Free energy of the repulsive lattice gas on the kagome lattice

The infinite kagome lattice has sites A, B and C in each cell (x,y). The bonds are A–B, A–B(−1,0), A–C, A–C(0,−1), B–C, B–C(1,−1) and their translates, where a bare letter means cell 0. Each site holds n = 0 or 1 particles. The Boltzmann weight has a factor (1/4)^(nᵢnⱼ) for each bond and 3^nᵢ for each site. Z sums these weights on a box of N sites with free boundaries. Bound p = lim (ln Z)/N, which is −βf per site.

Bounds are rounded outwards (lower ones down, upper ones up). Gaps and percentages come from the printed numbers.

Give the states 0, 1 independent probabilities (2/3, 1/3) on every site. By Gibbs–Bogoliubov, p is at least any state's entropy plus its mean log weight, here 0.6365 + (2/9) ln(1/4) + (1/3) ln 3, so p ≥ 0.6946.

Order the sites by y, then x, then letter, and write the weight as a product of one factor W per site, which depends on that site and on a few earlier ones, its shield. Summing over the last site turns its W into a number R(shield), and so on backwards, so each site multiplies Z by between min R and max R. Moving a positive factor from some sites in one W to their translates in another leaves p unchanged, and can make R more even. Each site is numbered 0, and its shield 1, 2, … is the first k of its list.
A: B(−1,0), C(0,−1), C(1,−1), C(−1,0), C(2,−1), C(−2,0), C(3,−1), C(−3,0), C(4,−1), C(−4,0)
B: A, C(1,−1), C(2,−1), C(−1,0), C(3,−1), C(−2,0), C(4,−1), C(−3,0), C(5,−1), C(−4,0)
C: B, A, C(−1,0), C(2,−1), C(−2,0), C(1,−1), C(3,−1), C(−3,0), C(4,−1), C(−4,0)

With nothing moved, only the sites that interact with site 0 matter.
A: W = (1/4)^(n₀n₁ + n₀n₂) · 3^n₀, so R(00) = 1 + 3 = 4, R(01) = R(10) = 1 + 3/4 = 7/4, R(11) = 1 + 3/16 = 19/16.
B: W = (1/4)^(n₀n₁ + n₀n₂) · 3^n₀, so R(00) = 1 + 3 = 4, R(01) = R(10) = 1 + 3/4 = 7/4, R(11) = 1 + 3/16 = 19/16.
C: W = (1/4)^(n₀n₁ + n₀n₂) · 3^n₀, so R(00) = 1 + 3 = 4, R(01) = R(10) = 1 + 3/4 = 7/4, R(11) = 1 + 3/16 = 19/16.
Hence 19/16 × 19/16 × 19/16 ≤ e^(3p) ≤ 4 × 4 × 4, and 0.171 ≤ p ≤ 1.387.

At k = 2, move factors from 1 of A to 0 of B; 2 of A to 0 of C; 1 of B to 0 of A; 2 of B to 0 of C; 2 of C to 0 of A; 1 of C to 0 of B and 1,2 of C to 0,1 of B.
A: W = (1/4)^(n₀n₁ + n₀n₂) · 3^n₀ · (13/9)^(n₁ + n₂) · (3/4)^n₀ · (5/9)^n₀, so R(00) = 1 + 1.250 = 2.250, R(01) = R(10) = 1.4444 + 0.4514 ≈ 1.896, R(11) = 2.086 + 0.163 = 2.249.
B: W = (1/4)^(n₀n₁ + n₀n₂) · 3^n₀ · (9/13)^n₀ · (4/3)^n₁ · (16/11)^n₂ · (5/9)^n₀ · (10/7)^(n₀n₁), so R(00) = 1 + 15/13 = 28/13, R(01) = 16/11 + 60/143 = 268/143, R(10) = 4/3 + 50/91 = 514/273, R(11) = 64/33 + 200/1001 = 584/273.
C: W = (1/4)^(n₀n₁ + n₀n₂) · 3^n₀ · (9/13)^n₀ · (11/16)^n₀ · (9/5)^(n₁ + n₂) · (7/10)^(n₁n₂), so R(00) = 1 + 1.428 = 2.428, R(01) = R(10) = 1.800 + 0.643 = 2.443, R(11) = 2.268 + 0.202 = 2.470.
Hence, rounding outwards, 1.895 × 268/143 × 2.427 ≤ e^(3p) ≤ 2.250 × 28/13 × 2.471, and 0.718 ≤ p ≤ 0.828.

Next, arbitrary moved factors are optimized for each side separately, the lower one by a local search. The upper bound is then the Markov entropy decomposition, which replaces the entropy per site by that of a site given its shield. Gaps are relative to Δ = p − 0.5493, the gain over uniformly random states, which is 0.221 at the midpoint of the best bounds.
k | shield states | p ≥ | p ≤ | gap/Δ | time
2 | 12 | 0.761 | 0.786 | 11% | 0.1 s
3 | 24 | 0.7684 | 0.7714 | 1.4% | 0.1 s
4 | 48 | 0.7693 | 0.7710 | 0.77% | 0.1 s
5 | 96 | 0.76972 | 0.77024 | 0.24% | 0.1 s
6 | 192 | 0.769978 | 0.770079 | 0.046% | 0.2 s
7 | 384 | 0.770007 | 0.770030 | 0.010% | 0.4 s
8 | 768 | 0.7700174 | 0.7700241 | 0.0030% | 2 s
9 | 1,536 | 0.7700194 | 0.7700209 | 0.00068% | 8 s
10 | 3,072 | 0.77002005 | 0.77002051 | 0.00021% | 47 s

Adding C(1,−1) for A, C(2,−1) for B and C(−1,0) for C at k = 3 divides the gap by 8.3, while adding C(−1,0) for A, C(−1,0) for B and C(2,−1) for C at k = 4 removes 43% of it. The Bethe approximation, 0.7853, lies 6.9% of Δ above the best upper bound. At k = 7, the upper bound is 1.387 with nothing moved, 0.8641 with one-site factors, 0.770781 with pairs, 0.770040 with triples and 0.770030 with four-site factors, as with all factors.

The local distribution that attains the k = 10 upper bound has, uncertified, ⟨nᵢnⱼ⟩ = 0.072 and ⟨nᵢ⟩ = 0.348, against 0.111 and 0.333 in the product state. With the weight 3^(nᵢ) changed to w^(nᵢ), the bounds on p are these.
w | product state ≥ | k = 7 ≥ | k = 7 ≤
3/2 | 0.491 | 0.5502101 | 0.5502199
2 | 0.569 | 0.636251 | 0.636267
5/2 | 0.636 | 0.708052 | 0.708072
3 | 0.694 | 0.770007 | 0.770030
4 | 0.792 | 0.873798 | 0.873825
5 | 0.875 | 0.959413 | 0.959444
8 | 1.064 | 1.154464 | 1.154500